Bazley's projection for a perturbed oscillator in two dimensions

A particle in two dimensions has H = −∇² + V with V = V₀ + P, V₀ = 4r² and P = 1/(2(r⁴ + r² + 1)) (ħ²/2m = 1). E₀ is its lowest energy. Bound E₀ from below using only matrix elements of 1/P.

Bounds are rounded outwards (lower ones down, upper ones up). Gaps and percentages come from the rounded numbers as printed.

The ground state has no node, so work among radial states. Here ∇²ψ = ψ″ + ψ′/r, with weight r.

With V₀ alone the levels are eₙ = 2(4n + 2), so E₀ ≥ 4. As P > 0, Cauchy–Schwarz gives P ≥ Σ|φᵢ⟩(M⁻¹)ᵢⱼ⟨φⱼ| over the first few eigenfunctions, with Mᵢⱼ = (φᵢ, φⱼ/P). This leaves all other levels unmoved. Here 1/P = 2r⁴ + 2r² + 2. In units of ‖φ₀‖², integrals are averages over e^(−2r²), with ⟨rⁿ⁺²⟩/⟨rⁿ⟩ = (n + 2)/4.

Start with φ₀ = e^(−r²):
  M₀₀ = ⟨2 + 2r² + 2r⁴⟩ = 2 + 1 + 1 = 4
The lowest level moves to 4 + 1/4 = 17/4, which is under e₁ = 12 and so bounds E₀.

Add φ₁ = (1 − 2r²)e^(−r²), of energy 12 and squared norm 1:
  M₀₁ = ⟨2 − 2r² − 2r⁴ − 4r⁶⟩ = 2 − 1 − 1 − 3 = −3
  M₁₁ = ⟨2 − 6r² + 2r⁴ + 8r⁸⟩ = 2 − 3 + 1 + 12 = 12
On this span the operator is diag(e) + M⁻¹diag(‖φ‖²) = [[56/13, 1/13], [1/13, 472/39]]. Its characteristic equation 39E² − 640E + 2033 = 0 has no root below 4.306, which is under e₂ = 20 and so bounds E₀.

Add φ₂ = (1 − 4r² + 2r⁴)e^(−r²), of energy 20 and squared norm 1:
  M₀₂ = ⟨2 − 6r² − 2r⁴ − 4r⁶ + 4r⁸⟩ = 2 − 3 − 1 − 3 + 6 = 1
  M₁₂ = ⟨2 − 10r² + 10r⁴ + 12r⁸ − 8r¹⁰⟩ = 2 − 5 + 5 + 18 − 30 = −10
  M₂₂ = ⟨2 − 14r² + 26r⁴ − 8r⁶ + 16r⁸ − 24r¹⁰ + 8r¹²⟩ = 2 − 7 + 13 − 6 + 24 − 90 + 90 = 26
On this span the operator is diag(e) + M⁻¹diag(‖φ‖²) = [[1430/331, 34/331, 9/331], [34/331, 8047/662, 37/662], [9/331, 37/662, 13279/662]]. Its characteristic equation 662E³ − 24186E² + 253538E − 697193 = 0 has no root below 4.3188, which is under e₃ = 28 and so bounds E₀.

Upper bound. Take ψ = (1 + r² + r⁴)φ with φ = e^(−2r²), where the prefactor cancels the denominator of P. Averaging over the normalized φ², ⟨rⁿ⁺²⟩/⟨rⁿ⟩ = (n + 2)/8, so ⟨r²⟩ = 1/4, ⟨r⁴⟩ = 1/8, ⟨r⁶⟩ = 3/32, ⟨r⁸⟩ = 3/32 and ⟨r¹⁰⟩ = 15/128. Then
  norm = ⟨r⁸ + 2r⁶ + 3r⁴ + 2r² + 1⟩ = 3/32 + 3/16 + 3/8 + 1/2 + 1 = 69/32
  kinetic = ⟨16r¹⁰ + 16r⁶ + 4r²⟩ = 15/8 + 3/2 + 1 = 35/8
  potential = ⟨4r¹⁰ + 8r⁸ + 12r⁶ + 17r⁴/2 + 9r²/2 + 1/2⟩ = 15/32 + 3/4 + 9/8 + 17/16 + 9/8 + 1/2 = 161/32
and E₀ ≤ (35/8 + 161/32)/(69/32) = 301/69 < 4.3624.

So 4.3188 ≤ E₀ ≤ 4.3624, a gap of 14% of the shift that P causes (0.322). Numerically (uncertified) E₀ ≈ 4.32187. On the same scale the lower bounds 4.0000, 4.2500, 4.3060 and 4.3188 miss it by 100%, 22%, 4.9% and 0.95%, and the upper by 13%.